A static Holstein distortion of the t–J model on the diamond chain at n = 5/6

Spin-½ electrons move on an infinite one-dimensional lattice with sites A, B, C, D, E and F in each cell, and the operators c are projected so that no site is doubly occupied. Each cell's bonds, with the far end's cell offset in brackets, are A–B, A–C, B–D, C–D, D–E, D–F, E–A(1), F–A(1). Coordination numbers are 4 for A and D, and 2 for B, C, E and F.

  H = Σ_bonds [−t T_ij + J(S_i·S_j − (1/4) n_i n_j)],

with T_ij = Σ_σ (c†_iσ c_jσ + h.c.), n_i = n_i↑ + n_i↓ and S_i the spin at i. Here t = 1 and J = 1.5. There are n = 5/6 electrons per site, or 5 per cell, and e is the ground-state energy per site. A static distortion adds u n_i to H on B and C, and subtracts it on E and F, at an elastic cost Ku² per site, with |u| ≤ 4. For which K does the minimum of Φ = e(u) + Ku² provably lie at u ≠ 0, and where?

Bounds on e, Φ and |u| are rounded outwards (lower ones down, upper ones up), and the limits on K down. Gaps come from the printed numbers.

Lower bounds come from Anderson's argument. In a symmetry-averaged state equivalent terms have equal means, so one cell of H − μ Σ n_i has the same mean as any cluster operator h with the same total coefficient for each type of term. That mean is at least the lowest level of h over all particle numbers. The equivalent sites are A ~ D and B ~ C ~ E ~ F. At u ≠ 0 only the symmetries that keep the distortion count, so some types split. The coefficients are optimized on the sites A0 B0 C0 D0 E0, and then on A0 B0 C0 D0 E0 F0 A1 B1 C1 D1, in 2 s a point. Sites are named by position, so B1 is site B of cell 1. Upper bounds are from matrix-product states of bond dimension up to 56. The gap between the two is given relative to the energy 0.7948 that the undistorted trial state gains over uncorrelated sites, filled at random. At u = 0 these have energy −0.3472.

At u = 0, with sites numbered from 1 as listed, the coefficients on five sites, at μ = −0.42, round to
  h = −3.54(T_12 + T_13)/2 − 3.12(T_24 + T_34)/2 − 1.34 T_45 + 1.51(S_1·S_2 + S_1·S_3)/2 + 7.19(S_2·S_4 + S_3·S_4)/2 + 3.3 S_4·S_5 − 1.1(n_1 n_2 + n_1 n_3)/2 − 0.66(n_2 n_4 + n_3 n_4)/2 − 1.24 n_4 n_5 − 0.93 n_1 + 1.77 n_4 + 0.32(n_2 + n_3)/2 + 1.36 n_5.
With 0, 1, 2, … electrons the lowest levels are about 0.00, −3.40, −5.535, −5.529, −5.531, −5.522. The proved minimum gives e ≥ [−5.5347 − 0.42 × 5]/6 ≥ −1.2725. A separate certificate, not shown, has less rounded coefficients, and its own minimum over all particle numbers gives −1.2710.

At u = 2, the coefficients on five sites, at μ = 1.28, round to
  h = −0.79(T_12 + T_13)/2 − 3.21(T_24 + T_34)/2 − 4 T_45 + 6(S_2·S_4 + S_3·S_4)/2 + 6 S_4·S_5 − 1.53(n_1 n_2 + n_1 n_3)/2 + 0.03(n_2 n_4 + n_3 n_4)/2 − 1.5 n_4 n_5 + 1.44(n_2 + n_3)/2 − 6.56 n_5 − 0.73 n_1 − 1.83 n_4.
The levels are about 0.00, −8.98, −15.06, −16.014, −16.018, −16.022. The proved minimum gives e ≥ [−16.0224 + 1.28 × 5]/6 ≥ −1.6038. A separate certificate with less rounded coefficients gives −1.6031.

The table's other lower bounds, including all those on 10 sites, come from separate certificates that are not shown. Unless stated otherwise, what follows uses the better lower bound in each row.
u | lower bound, 5 sites | lower bound, 10 sites | upper bound | gap
0 | −1.2710 | −1.1684 | −1.1420 | 3.3%
0.25 | −1.3856 | −1.1774 | – | –
0.5 | −1.4061 | −1.2031 | −1.1906 | 1.6%
1 | −1.4633 | −1.2666 | −1.2478 | 2.4%
1.5 | −1.5307 | −1.3372 | −1.3137 | 3.0%
2 | −1.6031 | −1.4109 | −1.3883 | 2.8%
2.5 | −1.6783 | −1.4863 | −1.4644 | 2.8%
3 | −1.7553 | −1.5629 | −1.5418 | 2.7%
4 | −1.9124 | −1.7191 | – | –

The lattice distorts if some trial state has Φ below the lower bound at u = 0:
  u = 0.5: (−1.1684 + 1.1906)/0.5² proves it for K < 0.088
  u = 1: (−1.1684 + 1.2478)/1² proves it for K < 0.079
  u = 1.5: (−1.1684 + 1.3137)/1.5² proves it for K < 0.064
  u = 2: (−1.1684 + 1.3883)/2² proves it for K < 0.054
  u = 2.5: (−1.1684 + 1.4644)/2.5² proves it for K < 0.047
  u = 3: (−1.1684 + 1.5418)/3² proves it for K < 0.041
So u ≠ 0 for every K < 0.088. The bound from five sites would reach K < 0.030. If the trial energy at u = 0 were exact, the limit would be 0.194.

A symmetry reverses u, and e is concave in u since H is linear in it. So between grid points e lies above the chords of the lower bounds. At K = 0.071 the best trial state has Φ ≤ −1.2478 + 0.071 × 1² ≤ −1.1768.
range of u | slope of the chord | Φ is at least | verdict
0 to 0.25 | −0.036 | −1.1730 | excluded
0.25 to 0.5 | −0.1028 | −1.1854 | possible
0.5 to 1 | −0.127 | −1.1964 | possible
1 to 1.5 | −0.1412 | −1.1956 | possible
1.5 to 2 | −0.1474 | −1.1775 | possible
2 to 2.5 | −0.1508 | −1.1269 | excluded
2.5 to 3 | −0.1532 | −1.0426 | excluded
3 to 4 | −0.1562 | −0.9239 | excluded
Solving for the crossings, and rounding outwards, leaves 0.31 ≤ |u| ≤ 1.51.

At K = 0.049, u = 1.5 gives Φ ≤ −1.2034, which leaves 0.68 ≤ |u| ≤ 2.21. At K = 0.1, u = 0.5 gives Φ ≤ −1.1656, which leaves |u| ≤ 1.02. At K = 0.4, u = 0 gives Φ ≤ −1.1420, which leaves |u| ≤ 0.34.